The total spin of the ground state of a Heisenberg magnet on a graph of seven sites and ten bonds

Site i has spin sᵢ and spin vector Sᵢ (ħ = 1). How large can the total spin of a ground state be, and how much does a larger spin cost?
  H = S₁·S₂ + S₁·S₃ + S₂·S₃ + S₃·S₄ + S₃·S₅ + S₃·S₆ + S₃·S₇ + S₄·S₇ + S₅·S₆ + S₆·S₇, with spin 3/2 on sites 1, 2, 6 and 7; 1/2 on sites 3, 4 and 5

First take the state with
  S₅ + S₇ (spin 2) and S₃ + S₄ + S₆ (spin 5/2) coupled to spin 1/2 up, with scalar product −7 and ⟨S₃ᶻ⟩ = ⟨S₄ᶻ⟩ = 7/30, ⟨S₅ᶻ⟩ = −1/6, ⟨S₆ᶻ⟩ = 7/10, ⟨S₇ᶻ⟩ = −1/2
  the singlet S₁·S₂ = −15/4
In a group of sites at its largest spin p, Sᵢ acts as sᵢ/p times the group's spin, and an inner bond gives sᵢsⱼ. The moments follow from a rule: if spins p and q are coupled to total spin S with Sᶻ = S, the first has the mean z component [S(S+1) + p(p+1) − q(q+1)]/(2S + 2). A bond between separate factors of the state gives ⟨Sᵢᶻ⟩⟨Sⱼᶻ⟩. This gives ⟨H⟩ = −15/4 + 1/4 − 7/20 + 3/4 − 21/20 − 21/20 − 21/20 − 63/20 = −47/5 = −9.4.

If the spins of two groups of sites add up to p ≥ q, the scalar product of their spin vectors is at least −q(p + 1). Over all pairs of a group with total spin S, Σ Sᵢ·Sⱼ = [S(S+1) − Σ sᵢ(sᵢ+1)]/2. Two groups of sites whose spins add up to p and q have, at total spin S, a scalar product of at least [S(S+1) − p(p+1) − q(q+1)]/2. When a block's field μ equals one of its allowed values of S, S(S+1)/2 − μS is least there. A multiplet of spin 7/2 or more has a member with Σᵢ Sᵢᶻ ≥ 7/2. On it, write H as the sum of the left sides in
  (3/4)(−S₄ᶻ) ≥ −3/8
  (3/4)(−S₅ᶻ) ≥ −3/8
  (1/2)S₃·(S₄ + S₅ + S₆ + S₇) ≥ −(1/2)·(1/2)·5 = −5/4
  (1/2)[S₆·(S₅ + S₇) − (3/2)(S₅ + S₆ + S₇)ᶻ] ≥ (1/2)[(15/4 − 15/4 − 6)/2 − 9/4] = −21/8
  (1/2)[S₇·(S₄ + S₆) − (3/2)(S₄ + S₆ + S₇)ᶻ] ≥ −21/8
  S₁·S₂ + S₁·S₃ + S₂·S₃ − (3/2)(S₁ + S₂ + S₃)ᶻ ≥ (15/4 − 2·(15/4) − 3/4)/2 − 9/4 = −9/2
  (1/2)[S₃·S₄ + S₃·S₇ + S₄·S₇] ≥ (1/2)(3/4 − 2·(3/4) − 15/4)/2 = −9/8
  (1/2)[S₃·S₅ + S₃·S₆ + S₅·S₆] ≥ −9/8
  (3/2)Σᵢ Sᵢᶻ ≥ 21/4
The shared terms add up: −3/4 − (1/2)·(3/2) + 3/2 = 0 for S₄ᶻ, S₅ᶻ; 1/2 + 1/2 = 1 for S₃·S₄, S₃·S₅, S₃·S₆, S₃·S₇, S₅·S₆, S₆·S₇, S₄·S₇; −(1/2)·(3/2) − (1/2)·(3/2) + 3/2 = 0 for S₆ᶻ, S₇ᶻ; −1·(3/2) + 3/2 = 0 for S₁ᶻ, S₂ᶻ, S₃ᶻ. So its energy is at least −35/4 = −8.75.

Every ground state therefore has spin at most 5/2, and reaching spin 7/2 costs at least −35/4 + 47/5 = 0.65. Numerically (uncertified) the two energies are −9.520 and −6.158, so that is 19% of the true cost.